Carrying a lower bound's operators from one geometry to the next: 6 electrons in 5 orbitals of [CH₂=CHCH₂···H···CH₂OH]⁺ with H1 1.10 Å from C2 and 2.39 Å from C10

The reacting complex [CH₂=CHCH₂···H···CH₂OH]⁺, with H1 1.10 Å from C2 and 2.39 Å from C10, in a straight line. Bond lengths in Å: C10–O 1.41. We keep 6 electrons in 5 delocalized RHF/6-31G orbitals, named by their main parts, and freeze the other 34. Filled in the mean field: 1 = sp(O), 2 = π(C10–O) − σ(H1–C2), 3 = π(C10–O) + σ(H1–C2). Empty: 4 = π*(C10–O), 5 = σ*(H1–C2).

Let a_p and b_p remove an up and a down electron from orbital p, and E_pq = a_p†a_q + b_p†b_q. Then H = Σ h_pq E_pq + ½ Σ (pq|rs) (E_pq E_rs − δ_qr E_ps) is defined by these rounded integrals, with h_pq = h_qp and (pq|rs) = (qp|rs) = (rs|pq). Any others are set to zero. That can drop small repulsion integrals. With that and the rounding, this H is only a model of the active space. Energies are in millihartree.
h11 = −3459, h22 = −2828, h33 = −2337, h44 = −2190, h55 = −1223, h12 = 65, h13 = −10, h14 = 74, h15 = 8, h23 = −409, h24 = 291, h25 = 59, h34 = 223, h35 = −77, h45 = −75
(11|11) = 899, (11|22) = 525, (11|33) = 276, (11|44) = 397, (11|55) = 149, (22|22) = 470, (22|33) = 340, (22|44) = 402, (22|55) = 267, (33|33) = 490, (33|44) = 270, (33|55) = 515, (44|44) = 546, (44|55) = 228, (55|55) = 627
(12|12) = 55, (13|13) = 20, (14|14) = 31, (23|23) = 172, (24|24) = 90, (25|25) = 34, (34|34) = 34, (35|35) = 121, (45|45) = 16
(11|12) = −42, (11|13) = 6, (11|14) = −52, (11|15) = −5, (11|23) = 216, (11|24) = −127, (11|25) = −12, (11|34) = −104, (11|35) = 10, (11|45) = 31, (22|12) = −14, (22|14) = −8, (22|23) = 112, (22|24) = −63, (22|25) = −12, (22|34) = −52, (22|35) = 20, (22|45) = 23, (33|13) = −7, (33|23) = −103, (33|24) = −33, (33|25) = −14, (33|34) = 27, (33|35) = 17, (33|45) = −18, (44|12) = 5, (44|13) = 5, (44|14) = 24, (44|23) = 86, (44|24) = 63, (44|34) = −14, (44|35) = 31, (44|45) = 53, (55|12) = 5, (55|13) = −12, (55|14) = 11, (55|23) = −185, (55|25) = −7, (55|34) = 62, (55|35) = 5, (55|45) = −37
(12|13) = 31, (12|14) = −26, (12|23) = −10, (12|24) = 10, (13|14) = −20, (13|23) = 9, (14|23) = −14, (14|24) = 27, (14|34) = 13, (23|24) = −42, (23|34) = −67, (23|45) = 28, (24|34) = 36, (24|35) = 16, (24|45) = 13, (25|34) = 7, (25|35) = −62, (25|45) = −8, (34|35) = −8, (34|45) = −7, (35|45) = 22

E₀ is the lowest energy of this finite-basis H for 6 electrons with total spin 0. ⟨H⟩ is linear in the moments γ_pq = ⟨E_pq⟩ and Γ(pq|rs) = ⟨E_pq E_rs⟩ − δ_qr γ_ps, the spin-free one- and two-electron reduced density matrices (RDMs). As H is real, we can take the state to be real, with γ_pq = γ_qp and Γ(pq|rs) = Γ(rs|pq) = Γ(qp|sr). Minimizing ⟨H⟩ over all values of the moments that meet a chosen set of necessary conditions is a semidefinite program, and gives a lower bound (the variational 2-RDM method, or bootstrap).

Our operators are the excitations E_pq, the triplet excitations M_pq = √6 b_p†a_q, the singlet pairs S_pq = b_q a_p + b_p a_q, the triplet pairs T_pq = √6 a_q a_p, the hole pairs S† and T†, and c_p = √2 a_p and c†. The square roots only clear fractions. Averaging a state over all directions of its spin leaves γ and Γ unchanged, so we always do so, for trial states too. Then γ and Γ determine the averages of our operators' products. Normal ordering gives
⟨E_pq†E_rs⟩ = δ_pr γ_qs + Γ(qp|rs)
⟨M_pq†M_rs⟩ = 3δ_pr γ_qs − Γ(qp|rs) − 2Γ(qs|rp)
⟨S_pq†S_rs⟩ = Γ(pr|qs) + Γ(ps|qr)
⟨T_pq†T_rs⟩ = Γ(pr|qs) − Γ(ps|qr)
For holes, add 2δ_pq w_rs + 2δ_rs w_pq − δ_ps w_rq − δ_rq w_ps to each Γ(pq|rs), where w = δ − γ.

The N-representability conditions that we impose are:
- Sum rules, two for the number of electrons and one for the total spin: Σ γ_pp = 6, Σ_r Γ(pq|rr) = 5γ_pq and Σ_r Γ(pr|rq) = −γ_pq.
- Box bounds: 0 ≤ γ_pp ≤ 2, 0 ≤ Γ(pp|qq) ≤ 4, and any other γ is within ±1 and Γ within ±2.
- ⟨A†A⟩ ≥ 0 for each single operator A above.
- The square O†O has ⟨O†O⟩ ≥ 0 for every real combination O of the operators in a chosen basis, so that their moment matrix ⟨A†B⟩ is positive semidefinite. It has a block for each type of operator, and the constant 1 counts as type E. Complete blocks give the P (S, T), Q (S†, T†) and G (E, M) conditions.

This H is small enough to diagonalize, so we do that first. To make a trial state, we take the main kets of the exact lowest state, and optimize and round their amplitudes. This trial state, which we don't normalize, gives an upper bound. In its kets, pq creates the singlet pair a_p†b_q† + a_q†b_p†, and pp creates a_p†b_p†.
ψ = 500|11 22 33⟩ − 55|11 33 44⟩ − 35|11 22 55⟩ + 25|11 23 44⟩ + 21|11 24 33⟩ − 18|11 23 55⟩ + 17|11 22 34⟩ − 17|11 22 44⟩ + 13|12 33 44⟩ − 9|11 33 55⟩ − 9|22 33 44⟩ + 8|14 22 33⟩ + 6|11 44 55⟩ + 6|13 22 44⟩ + 4|11 22 45⟩ + 4|11 25 33⟩ + 3|11 23 45⟩ − 3|11 24 35⟩
Its energy is U ≈ −11350.248, and its correlation energy, counted from its first ket, is 31. The orbitals hold 2.00, 1.96, 1.98, 0.05 and 0.02 electrons, each rounded separately. By the gap we mean U minus the lower bound, and by a gain or loss a rise or fall of the lower bound. We also solve with complete blocks beforehand, and use that bound and E₀ to judge our progress and decide when to stop.

We start from 25 operators, and add 15 by a quick search that, after each solve, takes the candidate with the highest estimated gain per operator. That gives this basis:
Complete blocks: M
Block S: S25, S35
Block S†: S11†, S12†, S22†, S23†, S24†, S33†, S44†, S55†
Block T: T25, T35
Block T†: T12†, T13†, T14†
The bound is then −11390.4.

At each step we look for single operators or small groups that would rule out the current minimizer, and shortlist them, mainly by cheap estimates that use ψ. We try each candidate by solving again, and keep the one that raises the bound most per operator. Those that we show or work through are picked afterwards: the winner, and a sample that favours large gains and violations. Choices are made before rounding, and ties or very near ties are broken arbitrarily. Gains, losses and computed bounds follow from the rounded gaps, so a very small gain or loss shows as zero. Moments, matrix entries, weights and other diagnostics are each rounded from unrounded values, so they can disagree in the last digits, or show as zero when small. Numbers are computed in floating point unless they are called proved. Proved bounds are rounded outwards, and the windows between them come from the printed numbers, as do percentages. By the minimizer we mean the optimal moments, taken near their analytic centre if they aren't unique.

In tables, O combines the new operators, and perhaps some already in the basis, so that its square has a negative average at the minimizer.

Steps 1 to 4, showing only what we keep:
step | gap | add | O | ⟨O†O⟩ | in ψ | gain
1 | 40.2 | S13† | S12† + 0.9 S13† | −0.19 | 0.005 | 10.5
2 | 29.65 | S25†, S34†, S35† | S35† − 0.6 S25† − 0.4 S34† | −0.091 | 0.0023 | 12.20
3 | 17.45 | S14† | S14† − 0.7 S12† − 0.5 S13† | −0.024 | 0.0003 | 2.41
4 | 15.04 | S23, S33, S55 | S55 − 0.1 S23 + 0.1 S33 | −0.068 | 0.0068 | 4.78

The dual solution is a certificate: it writes ⟨H⟩ as the bound plus nonnegative terms, such as weighted squares. A term's slack is its value in ψ, so the slacks add up to the gap and show where the bound, or ψ, falls short. In a tight certificate, an operator's square can therefore have a large weight only if the operator nearly annihilates ψ. A certificate's split into squares isn't unique, so squares that we quote in different places can come from different splits. If a square averages to −v at the minimizer, forcing it up to zero should raise the bound by about kv²/2, where k is its stiffness. A new operator often gains more than that, since it allows other squares too. One extra solve gives the stiffness of every square: 1/k = gᵀ(∇²Φ)⁻¹g, where g is the gradient of that average with respect to the independent moments, and Φ = −μ Σ log det is the interior-point solver's barrier, summed over the blocks and scalar inequalities, at the central path's point with μ = gap/200.

Step 5. The gap is 10.26. We try 32 candidates, and show 11.
Terms with most slack, taking at most one from each block: the square of M45 − 0.83 M35 − 0.8 M33 + 0.79 M25 + … with weight 44 has 3.5; the square of S33† + 0.69 S22† − 0.68 S23† + 0.17 S35† + … with weight 76 has 0.8.
(a) The minimizer has Γ(23|45) = −0.029 (−0.003 in ψ; coefficient 56 in ⟨H⟩, counting every term with this moment), Γ(25|43) = 0.021 (0.002 in ψ; coefficient 14 in ⟨H⟩), Γ(22|44) = 0.029, Γ(24|42) = −0.004, Γ(33|55) = 0.016 and Γ(35|53) = −0.001. For O = T35 + 0.8 T24,
⟨O†O⟩ = [Γ(33|55) − Γ(35|53)] + 0.64[Γ(22|44) − Γ(24|42)] + 1.6[Γ(23|45) − Γ(25|43)] = 0.017 + 0.021 − 0.080 = −0.042, against 0.026 in ψ.
Adding T24 would give the enlarged matrix the lowest eigenvalue −0.027, whose eigenvector's square has stiffness 490, which suggests a gain of 0.18. It gains 0.28.
(b) The minimizer has Γ(24|35) = −0.40 (−0.04 in ψ; coefficient 32 in ⟨H⟩) and Γ(22|33) = 3.85 (3.89 in ψ). For A = S23†, B = S33†, C = S45† and D = S55†,
⟨A†A⟩ = 2 − γ22 − γ33 + Γ(22|33) + Γ(23|32) = 0.023
⟨A†B⟩ = −2γ23 + 2Γ(23|33) = 0.0031, ⟨B†B⟩ = 4 − 4γ33 + 2Γ(33|33) = 0.063
⟨A†C⟩ = Γ(24|35) + Γ(25|34) = −0.137, ⟨B†C⟩ = 2Γ(34|35) = 0.063, ⟨C†C⟩ = 2 − γ44 − γ55 + Γ(44|55) + Γ(45|54) = 1.94
⟨A†D⟩ = 2Γ(25|35) = 0.162, ⟨B†D⟩ = 2Γ(35|35) = −0.381, ⟨C†D⟩ = −2γ45 + 2Γ(45|55) = 0.03, ⟨D†D⟩ = 4 − 4γ55 + 2Γ(55|55) = 3.90
So O = A − 0.7B + 0.1C − 0.1D has ⟨O†O⟩ = −0.015, against 0.014 in ψ.
Adding S45† would give eigenvalue −0.013 and stiffness 6200, so we expect 0.52. It gains 1.28.
(c) The minimizer has Γ(11|33) = 3.91 (3.95 in ψ) and Γ(13|31) = −1.955 (−1.975 in ψ; coefficient 20 in ⟨H⟩). For A = T13† and B = T24†,
⟨A†A⟩ = 6 − 3γ11 − 3γ33 + Γ(11|33) − Γ(13|31) = 0.001
⟨A†B⟩ = Γ(12|34) − Γ(14|32) = −0.0124, ⟨B†B⟩ = 6 − 3γ22 − 3γ44 + Γ(22|44) − Γ(24|42) = 0.016
So O = A + 0.6B has ⟨O†O⟩ = −0.0081, against 0.0036 in ψ.
Adding T24† would give eigenvalue −0.0069 and stiffness 680, so we expect 0.02. It gains 0.13.
Gains from other candidates: E35, E42 and E53 → 1.18; S12, S22 and S44 → 1.34; S22 → 0.24; S22 and S44 → 1.18; S24 → 0.07; S45 → 1.15; T23 → 0.10; T23† → 0.04.
We keep S45†, which puts a singlet pair into π*(C10–O) and σ*(H1–C2).

Steps 6 to 18, showing only what we keep:
step | gap | add | O | ⟨O†O⟩ | in ψ | gain
6 | 8.98 | E24, E35, E42, E53 | E24 + E35 + 0.3 E42 + 0.3 E53 | −0.34 | 0.16 | 2.47
7 | 6.51 | S45 | S55 − 0.7 S45 − 0.1 S23 + 0.1 S33 | −0.023 | 0.0046 | 0.92
8 | 5.59 | S22, S44 | S44 + S55 + 0.2 S22 + 0.1 S33 | −0.090 | 0.030 | 1.45
9 | 4.14 | T23, T45 | T35 + 0.5 T45 − 0.4 T25 + 0.04 T23 | −0.021 | 0.0059 | 0.73
10 | 3.41 | T34 | T35 − 0.8 T25 − 0.4 T34 | −0.013 | 0.014 | 0.28
11 | 3.13 | E44 | E35 + 0.3 E44 + 0.1 E53 + 0.06 E42 | −0.0048 | 0.017 | 0.25
12 | 2.879 | S12 | S44 + 0.12 S22 + 0.1 S23 + 0.06 S12 + 0.03 S33 | −0.0052 | 0.0031 | 0.270
13 | 2.609 | E52 | E35 + 0.1 E44 + 0.08 E53 + 0.06 E42 − 0.04 E52 | −0.0023 | 0.0053 | 0.249
14 | 2.360 | E25 | E35 − 0.6 E25 + 0.1 E53 + 0.06 E42 − 0.05 E52 | −0.0028 | 0.0041 | 0.132
15 | 2.228 | T24 | T35 + 0.9 T24 + 0.4 T34 | −0.051 | 0.012 | 0.217
16 | 2.011 | S11, S13 | S44 + 0.12 S22 + 0.09 S23 + 0.06 S12 + 0.04 S13 + 0.02 S11 | −0.00060 | 0.0059 | 0.365
17 | 1.646 | S34 | S55 + 0.4 S34 − 0.1 S23 + 0.06 S33 | −0.0034 | 0.0071 | 0.115
18 | 1.531 | S24 | S24 − S55 − 0.1 S33 − 0.06 S22 | −0.021 | 0.017 | 0.141

With 28 operators added, the gap is 1.390. We stop here to keep the program small. The gap misses our target of 1.350 by a factor of about 1.03, so we loosen our targets for the later geometries by that factor. We try removing each operator in turn, and drop M31, M51, M54 and M55, which add little. The gap is then 1.422.

The sum-of-squares certificate for the conditions that we chose, rounded to rational numbers and verified in exact arithmetic, proves E₀ ≥ −11351.670. These are some of its main squares:
weight | operator | slack
199 | S23† − 0.42 S33† − 0.3 S34† − 0.28 S24† + … | 0.10
152 | S55 − 0.22 S45 − 0.07 S23 + 0.07 S33 + … | 0.09
135 | E35 − 0.46 E25 + 0.09 E53 + 0.08 E24 + … | 0.28
99 | S44 + 0.29 S45 + 0.23 S24 + 0.1 S22 + … | 0.07
Since S23† puts an electron into the nearly full orbital 3, it nearly annihilates ψ, and its square averages to only 0.016 there.
To see why S55 and S33 go together, note that S55|11 22 55⟩ = S33|11 22 33⟩. These kets have amplitudes −35 and 500 in ψ, so they cancel in S55 + 0.07 S33. Its square averages to 0.011 in ψ, against 0.031 for S55 alone.
Note that E35|11 22 55⟩ = E53|11 22 33⟩. These kets have amplitudes −35 and 500 in ψ, so they cancel in E35 + 0.07 E53. Its square averages to 0.0034 in ψ, against 0.013 for E35 alone.

With the trial state, we have proved −11351.670 ≤ E₀ ≤ −11350.247, a window of 1.423, or 4.6% of ψ's correlation energy. Our earlier diagonalization gave E₀ ≈ −11350.459, so the lower bound is off by 1.211 and the upper by 0.212.

The next geometry: 6 electrons in 5 orbitals of [CH₂=CHCH₂···H···CH₂OH]⁺ with H1 1.21 Å from C2 and 1.49 Å from C10. The orbitals are now 1 = sp(O), 2 = p(O), 3 = σ(C2–H1–C10), 4 = σ*(H1–C10) − σ*(H1–C2), 5 = σ*(H1–C10) + σ*(H1–C2). We number each geometry's orbitals to match the last as well as we can, by their names, integrals and mean-field density, and carry each operator over by those numbers. H now has these integrals:
h11 = −3558, h22 = −3103, h33 = −2500, h44 = −2006, h55 = −1385, h12 = −42, h13 = −240, h14 = 121, h15 = 49, h23 = 319, h24 = 295, h25 = −1, h34 = 84, h35 = −108, h45 = −219
(11|11) = 824, (11|22) = 622, (11|33) = 303, (11|44) = 309, (11|55) = 226, (22|22) = 624, (22|33) = 334, (22|44) = 322, (22|55) = 275, (33|33) = 485, (33|44) = 387, (33|55) = 500, (44|44) = 439, (44|55) = 412, (55|55) = 574
(12|12) = 84, (13|13) = 54, (14|14) = 27, (23|23) = 94, (24|24) = 48, (25|25) = 24, (34|34) = 84, (35|35) = 101, (45|45) = 110
(11|12) = 28, (11|13) = 132, (11|14) = −71, (11|15) = −17, (11|23) = −140, (11|24) = −118, (11|25) = −15, (11|34) = −27, (11|45) = 70, (22|12) = 16, (22|13) = 75, (22|14) = −42, (22|23) = −121, (22|24) = −103, (22|35) = 17, (22|45) = 50, (33|12) = −29, (33|13) = −39, (33|23) = 67, (33|24) = 23, (33|25) = 31, (33|35) = 72, (44|13) = −31, (44|14) = 20, (44|23) = 18, (44|24) = 15, (44|34) = −43, (44|35) = −17, (44|45) = 48, (55|12) = −21, (55|13) = −65, (55|14) = 15, (55|23) = 107, (55|24) = 54, (55|25) = 29, (55|34) = 32, (55|35) = 62, (55|45) = −43
(12|13) = −16, (12|14) = −26, (12|24) = −16, (13|14) = −17, (13|23) = −55, (13|24) = −32, (14|24) = 16, (14|34) = −21, (14|45) = 16, (15|35) = −20, (23|24) = 55, (23|34) = 29, (23|35) = 24, (23|45) = −46, (24|34) = 17, (24|45) = −30, (25|34) = −21, (25|35) = 41, (25|45) = 25, (34|45) = −84, (35|45) = 17

As before, we first diagonalize H, solve with complete blocks, and make a trial state:
ψ = 1000|11 22 33⟩ − 69|11 22 44⟩ − 49|11 22 55⟩ − 44|11 33 44⟩ + 32|14 22 33⟩ − 23|15 22 33⟩ + 21|11 23 55⟩ + 17|11 23 44⟩ − 15|22 33 44⟩ + 14|11 24 33⟩ + 14|11 25 34⟩ + 14|12 33 44⟩ − 14|13 22 44⟩ − 10|11 25 33⟩ − 10|11 33 55⟩ + 9|11 22 34⟩ − 9|13 22 55⟩ − 6|11 22 35⟩ + 5|11 22 45⟩ − 5|11 23 45⟩ + 4|11 33 45⟩ + 3|11 44 55⟩ − 3|13 22 45⟩ − 2|11 24 55⟩ − 2|12 33 55⟩ + 2|15 22 44⟩ + 2|15 24 33⟩
Its energy is U ≈ −11838.558, and its correlation energy, counted from its first ket, is 22. The orbitals hold 2.00, 1.99, 1.98, 0.02 and 0.01 electrons.

With the same 64 operators, the bound is −11847.35 and the gap is 8.79. This is what removing some of them would lose, for the last H and for this one:
operator | loss before | loss now
E44 | 0.435 | 0.51
M15 | 21.12 | 91.5
S25 | 0.184 | 1.40
S33 | 3.55 | 2.92
S45 | 1.512 | 1.34
S55 | 22.61 | 198.2
S45† | 0.484 | 1.06

Steps 1 to 3, showing only what we keep:
step | gap | add | O | ⟨O†O⟩ | in ψ | gain
1 | 8.79 | T23† | T12† − 0.7 T23† | −0.052 | 0.0004 | 2.49
2 | 6.30 | T13 | T35 + 0.4 T25 − 0.04 T13 | −0.0074 | 0.0051 | 1.07
3 | 5.23 | E34, E43 | E34 + 0.1 E43 − 0.1 E52 | −0.020 | 0.012 | 1.57

Step 4. The gap is 3.66. We try 38 candidates, and show 13.
Slack in each block or other part of the certificate, leaving out any that rounds to zero: E 0.52, M 1.45, S 0.58, S† 0.61, T 0.39, T† 0.11.
(a) The minimizer has Γ(15|45) = 0.014 (0.000 in ψ; coefficient 0 in ⟨H⟩) and Γ(11|55) = 0.027 (0.018 in ψ). For A = M15 and B = M54,
⟨A†A⟩ = 3γ55 − 2Γ(11|55) − Γ(15|51) = 0.010
⟨A†B⟩ = −3Γ(15|45) = −0.043, ⟨B†B⟩ = 3γ44 − 2Γ(44|55) − Γ(45|54) = 0.049
So O = A + 0.6B has ⟨O†O⟩ = −0.024, against 0.021 in ψ.
Adding M54 would give eigenvalue −0.033 and stiffness 110, so we expect 0.06. It gains 0.54.
(b) The minimizer has Γ(14|23) = −0.012 (0.000 in ψ; coefficient 0 in ⟨H⟩) and Γ(11|22) = 3.956 (3.976 in ψ). For A = T12† and B = T34†,
⟨A†A⟩ = 6 − 3γ11 − 3γ22 + Γ(11|22) − Γ(12|21) = 0.003
⟨A†B⟩ = Γ(13|24) − Γ(14|23) = 0.023, ⟨B†B⟩ = 6 − 3γ33 − 3γ44 + Γ(33|44) − Γ(34|43) = 0.009
So O = A − 0.9B has ⟨O†O⟩ = −0.031, against 0.014 in ψ.
Adding T34† would give eigenvalue −0.020 and stiffness 930, so we expect 0.19. It gains 0.42.
(c) The minimizer has γ44 = 0.026 (0.020 in ψ). For A = T14† and B = T45†,
⟨A†A⟩ = 6 − 3γ11 − 3γ44 + Γ(11|44) − Γ(14|41) = 0.0005
⟨A†B⟩ = 3γ15 + Γ(14|45) − Γ(15|44) = −0.20, ⟨B†B⟩ = 6 − 3γ44 − 3γ55 + Γ(44|55) − Γ(45|54) = 5.90
So O = A + 0.03B has ⟨O†O⟩ = −0.0062, against 0.00087 in ψ.
Adding T45† would give eigenvalue −0.010 and stiffness 5300, so we expect 0.27. It gains 0.32.
Gains from other candidates: the constant → 0.16; E14 → 0.38; E22 → 0.17; E33 → 0.16; E54 → 0.52; M31 → 0.29; S15 → 0.38; T12 → 0.23; T12 and T14 → 0.27; T15 → 0.38.
We keep M54. Since M54 takes an electron from the nearly empty orbital 4, it nearly annihilates ψ, and its square averages to only 0.058 there. The new certificate has M54 in the square of M33 − 0.72 M45 + 0.71 M11 + 0.69 M44 − 0.54 M54 + …, with weight 28, and its cross terms with M54 supply 63 of the coefficient 96 of Γ(44|45) in ⟨H⟩.

Step 5. The gap is 3.12. We try 35 candidates, and show 11.
Terms with most slack: the square of M14 − 0.47 M44 + 0.34 M32 − 0.33 M35 + … with weight 85 has 0.6; the square of T35 + 0.43 T25 + 0.26 T45 − 0.2 T24 + … with weight 145 has 0.40; the square of S13† + 0.78 S34† − 0.7 S33† − 0.54 S25† + … with weight 56 has 0.29.
(a) The minimizer has Γ(25|34) = 0.11 (0.07 in ψ; coefficient −42 in ⟨H⟩) and Γ(14|43) = 0.0025 (−0.0008 in ψ; coefficient −42 in ⟨H⟩). For A = E34, B = E14, C = E43 and D = E52,
⟨A†A⟩ = γ44 + Γ(34|43) = 0.0169
⟨A†B⟩ = Γ(14|43) = 0.0025, ⟨B†B⟩ = γ44 + Γ(14|41) = 0.0135
⟨A†C⟩ = Γ(34|34) = −0.138, ⟨B†C⟩ = Γ(14|34) = 0.030, ⟨C†C⟩ = γ33 + Γ(34|43) = 1.97
⟨A†D⟩ = Γ(25|34) = 0.107, ⟨B†D⟩ = Γ(14|25) = −0.042, ⟨C†D⟩ = Γ(25|43) = −0.01, ⟨D†D⟩ = γ22 + Γ(25|52) = 1.98
So O = A − 0.5B + 0.08C − 0.06D has ⟨O†O⟩ = −0.0022, against 0.0029 in ψ.
Adding E14 would give eigenvalue −0.0074 and stiffness 5100, so we expect 0.14. It gains 0.33.
(b) The minimizer has γ44 = 0.026 (0.020 in ψ). For A = T14† and B = T45†,
⟨A†A⟩ = 6 − 3γ11 − 3γ44 + Γ(11|44) − Γ(14|41) = 0.0002
⟨A†B⟩ = 3γ15 + Γ(14|45) − Γ(15|44) = −0.18, ⟨B†B⟩ = 6 − 3γ44 − 3γ55 + Γ(44|55) − Γ(45|54) = 5.90
So O = A + 0.03B has ⟨O†O⟩ = −0.0053, against 0.00087 in ψ.
Adding T45† would give eigenvalue −0.0084 and stiffness 5400, so we expect 0.19. It gains 0.22.
Gains from other candidates: E22 → 0.15; E31 → 0.11; E33 → 0.15; E51 → 0.30; M31 → 0.27; S15 → 0.25; S15† → 0.16; T15 → 0.20; T34† → 0.33.
We keep E14.

Step 6. The gap is 2.793. We try 36 candidates, and show 9.
add | lowest eigenvector of the enlarged matrix | eigenvalue −v | eigenvector's square in ψ | k | kv²/2 | gain
E15 | 0.6 E15 + 0.4 E34 + 0.4 E24 + 0.4 E25 + … | −0.0019 | 0.0012 | 15000 | 0.027 | 0.063
E32 | 0.6 E35 + 0.5 E14 + 0.4 E32 − 0.3 E34 + … | −0.0016 | 0.0034 | 10000 | 0.013 | 0.056
E41 | 0.7 E34 − 0.5 E35 − 0.4 E25 − 0.023 E41 + … | −0.00084 | 0.00082 | 99000 | 0.035 | 0.066
M31 | 0.6 M24 − 0.5 M13 − 0.4 M31 + 0.4 M33 + … | −0.0068 | 0.0038 | 4800 | 0.11 | 0.226
M51 | 0.5 M35 − 0.5 M11 − 0.4 M12 + 0.03 M51 + … | −0.0045 | 0.0023 | 12000 | 0.12 | 0.162
S15 | 0.7 S35 − 0.4 S15 + 0.4 S34 − 0.3 S44 + … | −0.0023 | 0.0014 | 60000 | 0.16 | 0.238
T12 | 0.8 T35 + 0.4 T25 − 0.3 T24 − 0.022 T12 + … | −0.0023 | 0.0016 | 81000 | 0.21 | 0.293
T34† | 0.8 T12† − 0.6 T34† − 0.2 T14† − 0.1 T13† + … | −0.015 | 0.0060 | 960 | 0.11 | 0.233
T45† | 0.9 T14† + 0.4 T13† + 0.3 T23† + 0.03 T45† + … | −0.0059 | 0.0010 | 12000 | 0.21 | 0.220
We keep T12, which takes a triplet pair from sp(O) and p(O). The new certificate has T12 in the square of T35 + 0.45 T25 − 0.26 T24 − 0.018 T12 + …, with weight 137.

Step 7. The gap is 2.500. We try 34 candidates, and show 12.
(a) The minimizer has γ34 = 0.022 (0.016 in ψ; coefficient 168 in ⟨H⟩) and γ44 = 0.025 (0.020 in ψ). For A = T14†, B = T13† and C = T25†,
⟨A†A⟩ = 6 − 3γ11 − 3γ44 + Γ(11|44) − Γ(14|41) = 0.0014
⟨A†B⟩ = −3γ34 + Γ(11|34) − Γ(13|41) = −0.0034, ⟨B†B⟩ = 6 − 3γ11 − 3γ33 + Γ(11|33) − Γ(13|31) = 0.009
⟨A†C⟩ = Γ(12|45) − Γ(15|42) = 0.0045, ⟨B†C⟩ = Γ(12|35) − Γ(15|32) = 0.0070, ⟨C†C⟩ = 6 − 3γ22 − 3γ55 + Γ(22|55) − Γ(25|52) = 0.019
So O = A + 0.6B − 0.4C has ⟨O†O⟩ = −0.0034, against 0.0043 in ψ.
Adding T25† would give eigenvalue −0.0025 and stiffness 5100, so we expect 0.016. It gains 0.037.
(b) The minimizer has Γ(14|23) = −0.011 (0.000 in ψ; coefficient 0 in ⟨H⟩) and Γ(13|24) = 0.011 (0.000 in ψ; coefficient −64 in ⟨H⟩). For A = T12† and B = T34†,
⟨A†A⟩ = 6 − 3γ11 − 3γ22 + Γ(11|22) − Γ(12|21) = 0.001
⟨A†B⟩ = Γ(13|24) − Γ(14|23) = 0.021, ⟨B†B⟩ = 6 − 3γ33 − 3γ44 + Γ(33|44) − Γ(34|43) = 0.014
So O = A − 0.7B has ⟨O†O⟩ = −0.022, against 0.0087 in ψ.
Adding T34† would give eigenvalue −0.016 and stiffness 970, so we expect 0.12. It gains 0.294.
(c) The minimizer has Γ(13|55) = 0.006 (0.002 in ψ; coefficient −130 in ⟨H⟩) and Γ(33|45) = −0.0076 (−0.0060 in ψ; coefficient 0 in ⟨H⟩). For A = S35, B = S15 and C = S34,
⟨A†A⟩ = Γ(33|55) + Γ(35|53) = 0.0032
⟨A†B⟩ = Γ(13|55) + Γ(15|53) = 0.0046, ⟨B†B⟩ = Γ(11|55) + Γ(15|51) = 0.0135
⟨A†C⟩ = Γ(33|45) + Γ(34|53) = −0.0049, ⟨B†C⟩ = Γ(13|54) + Γ(14|53) = 0.0034, ⟨C†C⟩ = Γ(33|44) + Γ(34|43) = 0.0136
So O = A − 0.4B + 0.4C has ⟨O†O⟩ = −0.0012, against 0.0024 in ψ.
Adding S15 would give eigenvalue −0.0024 and stiffness 61000, so we expect 0.18. It gains 0.253.
Gains from other candidates: E13 → 0.056; E13, E15 and E45 → 0.383; E13 and E32 → 0.159; E15, E22 and E32 → 0.258; E23 → 0.053; E41 → 0.093; E51 → 0.149; E54 → 0.160; M31 → 0.244.
We keep T34†.

Steps 8 and 9, showing only what we keep:
step | gap | add | O | ⟨O†O⟩ | in ψ | gain
8 | 2.206 | T24† | T12† + 0.8 T24† − 0.5 T23† | −0.012 | 0.0034 | 0.215
9 | 1.991 | T15 | T35 + 0.4 T25 − 0.3 T15 − 0.3 T24 − 0.03 T13 − 0.02 T12 | −0.0024 | 0.0018 | 0.192

With 10 operators added, the gap is 1.799. We stop here to keep the program small. The gap misses both our original target of 1.530 and the loosened one of 1.576. We try removing each operator in turn, and drop S12, S24 and T23, which add little. The gap is then 1.875.

The sum-of-squares certificate for the conditions that we chose, rounded to rational numbers and verified in exact arithmetic, proves E₀ ≥ −11840.433. These are some of its main squares:
weight | operator | slack
139 | T35 + 0.47 T25 − 0.26 T24 + 0.23 T45 + … | 0.13
109 | M44 + 0.8 M33 + 0.57 M35 + 0.52 M11 + … | 0.18
105 | E34 − 0.53 E25 − 0.25 E14 + 0.1 E43 + … | 0.13
84 | S55 + 0.52 S44 + 0.09 S33 − 0.09 S45 + … | 0.09
Note that E34|11 22 44⟩ = E43|11 22 33⟩. These kets have amplitudes −69 and 1000 in ψ, so they cancel in E34 + 0.069 E43. Its square averages to 0.0035 in ψ, against 0.013 for E34 alone.

With the trial state, we have proved −11840.433 ≤ E₀ ≤ −11838.557, a window of 1.876, or 8.5% of ψ's correlation energy. Our earlier diagonalization gave E₀ ≈ −11838.639, so the lower bound is off by 1.794 and the upper by 0.082.

The next geometry: 6 electrons in 5 orbitals of [CH₂=CHCH₂···H···CH₂OH]⁺ with H1 2.38 Å from C2 and 1.10 Å from C10. The orbitals are now 1 = p(O), 2 = sp(O) − σ(H1–C10), 3 = sp(O) + σ(H1–C10), 4 = π*(C2–C3), 5 = σ*(H1–C10). H now has these integrals:
h11 = −3178, h22 = −3279, h33 = −2942, h44 = −1105, h55 = −1712, h12 = −128, h13 = 201, h14 = 144, h15 = 126, h23 = −446, h24 = −23, h25 = −30, h34 = 107, h35 = 110, h45 = −167
(11|11) = 695, (11|22) = 561, (11|33) = 453, (11|44) = 145, (11|55) = 315, (22|22) = 588, (22|33) = 496, (22|44) = 157, (22|55) = 388, (33|33) = 503, (33|44) = 186, (33|55) = 480, (44|44) = 526, (44|55) = 227, (55|55) = 622
(12|12) = 81, (13|13) = 68, (15|15) = 21, (23|23) = 218, (25|25) = 52, (35|35) = 95, (45|45) = 17
(11|12) = 66, (11|13) = −86, (11|14) = −42, (11|15) = −51, (11|23) = 165, (11|34) = −18, (11|35) = −24, (11|45) = 28, (22|12) = 42, (22|13) = −28, (22|14) = −34, (22|15) = −30, (22|23) = 128, (22|34) = −28, (22|35) = −27, (22|45) = 33, (33|12) = −29, (33|14) = −25, (33|24) = 16, (33|34) = −30, (33|45) = 34, (44|12) = −17, (44|13) = 19, (44|14) = 27, (44|15) = 12, (44|23) = −40, (44|24) = −10, (44|25) = −13, (44|34) = 28, (44|35) = 23, (44|45) = −54, (55|12) = −53, (55|13) = 64, (55|14) = −13, (55|15) = 29, (55|23) = −159, (55|24) = 27, (55|25) = 10, (55|34) = −35, (55|35) = 10, (55|45) = 41
(12|13) = 14, (12|15) = −16, (12|23) = 54, (12|24) = −10, (12|35) = −18, (13|15) = 20, (13|23) = −79, (13|25) = −10, (13|35) = 13, (14|23) = −12, (15|23) = −39, (15|25) = −21, (15|35) = 35, (23|24) = −19, (23|25) = −10, (23|34) = 10, (23|35) = −21, (25|35) = −66, (25|45) = 12, (34|35) = 11, (35|45) = −15

As before, we first diagonalize H, solve with complete blocks, and make a trial state:
ψ = 500|11 22 33⟩ − 27|11 22 55⟩ − 19|11 23 55⟩ − 14|11 33 55⟩ + 11|13 22 55⟩ + 8|14 22 33⟩ − 7|12 33 55⟩ − 6|22 33 55⟩ − 5|11 22 34⟩ − 4|11 22 45⟩ − 3|11 25 33⟩
Its energy is U ≈ −11720.364, and its correlation energy, counted from its first ket, is 14.4. The orbitals hold 2.00, 2.00, 1.99, 0.00 and 0.02 electrons, each rounded separately.

With the same 71 operators, the bound is −11721.184 and the gap is 0.820. This is what removing some of them would lose, for the last H and for this one:
operator | loss before | loss now
E14 | 0.255 | 0.004
M14 | 5.22 | 0.595
S11 | 0.053 | 0.296
S13 | 0.966 | 1.430
S12† | 1.62 | 17.11
S35† | 0.363 | 21.36

Step 1. The gap is 0.820. We try 34 candidates.
Terms with most slack: the square of S55 − 0.16 S34 − 0.07 S23 + 0.06 S25 + … with weight 175 has 0.30; the square of M22 − 0.97 M15 − 0.82 M35 − 0.66 M25 + … with weight 24 has 0.14.
As a check, we then solve for each operator not yet in block E, with these gains: the constant → 0.009; E11 → 0.008; E12 → 0.006; E13 → 0.002; E15 → 0.024; E21 → 0.009; E22 → 0.009; E23 → 0.001; E31 → 0.001; E32 → 0.004; E33 → 0.009; E41 → 0.002; E45 → 0.001; E51 → 0.193; E54 → 0.003; E55 → 0.002.
And for each not yet in block M: M31 → 0.157; M51 → 0.390; M55 → 0.000.
And for each not yet in block S: S12 → 0.540; S14 → 0.037; S15 → 0.193; S24 → 0.065.
And for each not yet in block S†: S15† → 0.041.
And for each not yet in block T: T14 → 0.070; T23 → 0.026.
And for each not yet in block T†: T15† → 0.055; T25† → 0.033; T35† → 0.016; T45† → 0.029.
The best of these is also the best of our candidates. We keep S12, which takes a singlet pair from p(O) and sp(O) − σ(H1–C10).

With 1 operator added, the gap is 0.280. We stop here, because the gap meets our loosened target of 0.602, and it meets the original one of 0.585 too. Complete blocks would leave 0.088. We try removing each operator in turn, and drop 12 that add little. We keep these, with a gap of 0.301:
Block E: E14
Block M: all but M31, M51 and M55
Block S: all but S14, S15, S24 and S25
Block S†: all but S14† and S15†
Block T: all but T14 and T23
Block T†: T12†, T13†, T14†, T23†, T34†

The sum-of-squares certificate for the conditions that we chose, rounded to rational numbers and verified in exact arithmetic, proves E₀ ≥ −11720.666. These are some of its main squares:
weight | operator | slack
415 | S23† + 0.21 S22† − 0.16 S13† + 0.08 S12† + … | 0.005
243 | S55 − 0.1 S34 − 0.07 S23 + 0.05 S33 + … | 0.012
141 | S22† + 0.43 S33† + 0.3 S13† + 0.18 S11† + … | 0.016
127 | M11 + 0.83 M44 + 0.75 M33 + 0.72 M22 + … | 0.028
The operator S22† + 0.7 S23† puts an electron into the combination of orbitals φ2 + 0.7φ3 (where φ_p is orbital p), which already holds 2.00 electrons. So its square averages to only 0.000008 in ψ, against 0.0031 for S22† alone.

With the trial state, we have proved −11720.666 ≤ E₀ ≤ −11720.364, a window of 0.302, or 2.1% of ψ's correlation energy. Our earlier diagonalization gave E₀ ≈ −11720.431, so the lower bound is off by 0.235 and the upper by 0.067.

Here is a summary, with the gap that each H has if we give it the final basis, or complete blocks:
H1–C2 minus H1–C10 in Å | gap at first | added | dropped | kept | gap then | with the final basis | with complete blocks
−1.29 | 40.2 | 28 | 4 | 64 | 1.422 | 8.13 | 0.490
−0.28 | 8.79 | 10 | 3 | 71 | 1.875 | 9.00 | 0.615
1.28 | 0.820 | 1 | 12 | 60 | 0.301 | 0.301 | 0.088